A local average in the hard-core lattice gas on the square–hexagon–dodecagon lattice with two types of bond

The infinite square–hexagon–dodecagon lattice has sites A to L in each cell (x,y). With a bare letter meaning cell 0, the bonds of type 1 are the translates of A–B, A–C, B–D, C–D, E–G, E–H, F–I, F–J, G–K, H–K, I–L and J–L; those of type 2 are the translates of A–L(0,−1), B–K(1,−1), C–E, D–F, G–J(−1,0) and H–I. Each site holds n = 0 or 1 particles. The Boltzmann weight has a factor (1 − nᵢnⱼ) for each bond of type 1, (1/2)^(nᵢnⱼ) for each bond of type 2 and (1/3)^nᵢ for each site. Bound ⟨nᵢ⟩ on site F, averaged over the lattice's symmetries, in any periodic Gibbs state.

Bounds are rounded outwards (lower ones down, upper ones up), and the gaps between them come from the printed numbers.

Averaging over lattice symmetries keeps a state Gibbs. In a Gibbs state any finite set of free sites has Boltzmann probabilities given its boundary (the Dobrushin–Lanford–Ruelle equations), but the boundary's distribution is unknown. So any quantity's average lies between its least and greatest conditional mean, and terms that average to zero by symmetry may be added to it first. The tables give these conditional means, with one boundary state for each distinct row of means, and in each ⟨X⟩ is the wanted average. Boundary states that break an exclusion, or leave the free sites no allowed state, cannot occur and are left out.

Let site 0 = A be free, with the boundary 1 = B, 2 = C, 3 = L(0,−1). Take X = n₀, Y = (n₁ + n₂ + n₃)/3 and V = n₃. By symmetry ⟨X⟩ = ⟨Y⟩ and ⟨X⟩ = ⟨V⟩.
boundary | odds 0:1 | X | Y | V | X − (7/15)(X − Y) + (4/45)(X − V) | X − (1/5)(X − Y)
000 | 3:1 | 1/4 | 0 | 0 | 7/45 | 1/5
001 | 6:1 | 1/7 | 1/3 | 1 | 7/45 | 0.181
010 | 1:0 | 0 | 1/3 | 0 | 7/45 | 0.067
011 | 1:0 | 0 | 2/3 | 1 | 0.222 | 0.133
110 | 1:0 | 0 | 2/3 | 0 | 0.311 | 0.133
111 | 1:0 | 0 | 1 | 1 | 0.378 | 1/5
X − (7/15)(X − Y) + (4/45)(X − V) is least at 000, 001 and 010, so ⟨X⟩ ≥ 7/45. X − (1/5)(X − Y) is greatest at 000 and 111, so ⟨X⟩ ≤ 1/5.

Let sites 0 = A and 1 = B be free, with the boundary 2 = C, 3 = L(0,−1), 4 = D, 5 = K(1,−1). Take X = (n₀ + n₁)/2, Y = (n₂ + n₃ + n₄ + n₅)/4 and V = (n₂ + n₄)/2. By symmetry ⟨X⟩ = ⟨Y⟩ and ⟨X⟩ = ⟨V⟩.
boundary | odds 00:01:10 | X | Y | V | X − (7/41)(X − Y) − (1/29)(X − V) | X − (3/23)(X − V)
0000 | 3:1:1 | 1/5 | 0 | 0 | 189/1189 | 4/23
0001 | 6:1:2 | 1/6 | 1/4 | 0 | 0.175 | 0.145
0010 | 3:0:1 | 1/8 | 1/4 | 1/2 | 0.159 | 4/23
0011 | 3:0:1 | 1/8 | 1/2 | 1/2 | 0.202 | 4/23
0101 | 6:1:1 | 1/8 | 1/2 | 0 | 0.185 | 0.109
0110 | 6:0:1 | 1/14 | 1/2 | 1/2 | 0.159 | 0.127
0111 | 6:0:1 | 1/14 | 3/4 | 1/2 | 0.202 | 0.127
X − (7/41)(X − Y) − (1/29)(X − V) is least at 0000, so ⟨X⟩ ≥ 189/1189. X − (3/23)(X − V) is greatest at 0000, 0010 and 0011, so ⟨X⟩ ≤ 4/23.

Let sites 0 = A, 1 = B and 2 = C be free, with the boundary 3 = L(0,−1), 4 = D, 5 = K(1,−1), 6 = E. Take X = n₀, Y = n₃, V = n₄ and W = (n₁ + n₂ + n₃ + n₄ + n₅ + n₆)/6. By symmetry ⟨Y⟩ = ⟨V⟩, ⟨X⟩ = ⟨W⟩ and ⟨X⟩ = ⟨Y⟩.
boundary | odds 000:001:010:011:100 | X | Y | V | W | X + (1/11)(Y − V) − (1/67)(X − Y) | X + (7/78)(Y − V) + (8/55)(X − W) − (1/60)(X − Y)
0000 | 9:3:3:1:3 | 3/19 | 0 | 0 | 4/57 | 0.156 | 0.168
0001 | 18:3:6:1:6 | 3/17 | 0 | 0 | 15/68 | 0.174 | 0.167
0011 | 36:6:6:1:12 | 12/61 | 0 | 0 | 68/183 | 0.194 | 0.168
0100 | 3:0:0:0:1 | 1/4 | 0 | 1 | 1/6 | 229/1474 | 0.16821
0101 | 3:0:0:0:1 | 1/4 | 0 | 1 | 1/3 | 229/1474 | 0.144
0111 | 3:0:0:0:1 | 1/4 | 0 | 1 | 1/2 | 229/1474 | 0.120
1000 | 18:6:6:2:3 | 3/35 | 1 | 0 | 17/70 | 0.190 | 0.168
1001 | 18:3:6:1:3 | 3/31 | 1 | 0 | 73/186 | 0.201 | 0.159
1011 | 36:6:6:1:6 | 6/55 | 1 | 0 | 179/330 | 0.213 | 0.151
1100 | 6:0:0:0:1 | 1/7 | 1 | 1 | 1/3 | 0.156 | 0.129
1101 | 6:0:0:0:1 | 1/7 | 1 | 1 | 1/2 | 0.156 | 0.105
1111 | 6:0:0:0:1 | 1/7 | 1 | 1 | 2/3 | 0.156 | 0.081
X + (1/11)(Y − V) − (1/67)(X − Y) is least at 0100, 0101 and 0111, so ⟨X⟩ ≥ 229/1474. X + (7/78)(Y − V) + (8/55)(X − W) − (1/60)(X − Y) is greatest at 0100, so ⟨X⟩ ≤ 0.1683.

Using every such identity gives a linear program for the boundary states' probabilities. Each row below adds one set of free sites, which replaces any that it contains. Gaps are relative to |⟨nᵢ⟩|, which is 0.165 at the last row's midpoint.
region added | unknowns | ⟨nᵢ⟩ ≥ | ⟨nᵢ⟩ ≤ | gap | time
each single site | 8 | 0.155 | 0.200 | 27% | <0.01 s
A, B | 7 | 0.159 | 0.174 | 9.1% | <0.01 s
A, C | 14 | 0.1590 | 0.1665 | 4.5% | <0.01 s
L(0,−1), A | 24 | 0.1597 | 0.1665 | 4.1% | 0.01 s
A, B, C | 26 | 0.1641 | 0.1657 | 0.97% | 0.01 s
K(1,−1), A, B | 40 | 0.1642 | 0.1657 | 0.91% | 0.02 s
A, B, C, D | 31 | 0.1642 | 0.1657 | 0.91% | 0.02 s
A, B, C, D, E | 32 | 0.16487 | 0.16515 | 0.17% | 0.02 s
J(0,−1), L(0,−1), G(1,−1), K(1,−1), A, B | 39 | 0.16487 | 0.16515 | 0.17% | 0.02 s
A, B, C, D, E, F, H | 55 | 0.16492 | 0.16515 | 0.14% | 0.04 s

In row 10, the range is [0.1489, 0.1946] from one region and its own symmetries alone, [0.1648, 0.1652] with identities between single sites and [0.1649, 0.1652] with those between pairs. The largest shifts, in total variation, that each neighbour alone can cause in a site's distribution sum to as much as 2×1/4 + 3/28 ≈ 0.607, so Dobrushin's criterion proves the Gibbs state unique. With the weight (1/2)^(nᵢnⱼ) changed to w^(nᵢnⱼ), row 10 gives [0.1588, 0.1595] at w = 1/5, [0.1616, 0.1621] at w = 1/3, [0.1680, 0.1682] at w = 2/3 and [0.1704, 0.1706] at w = 4/5.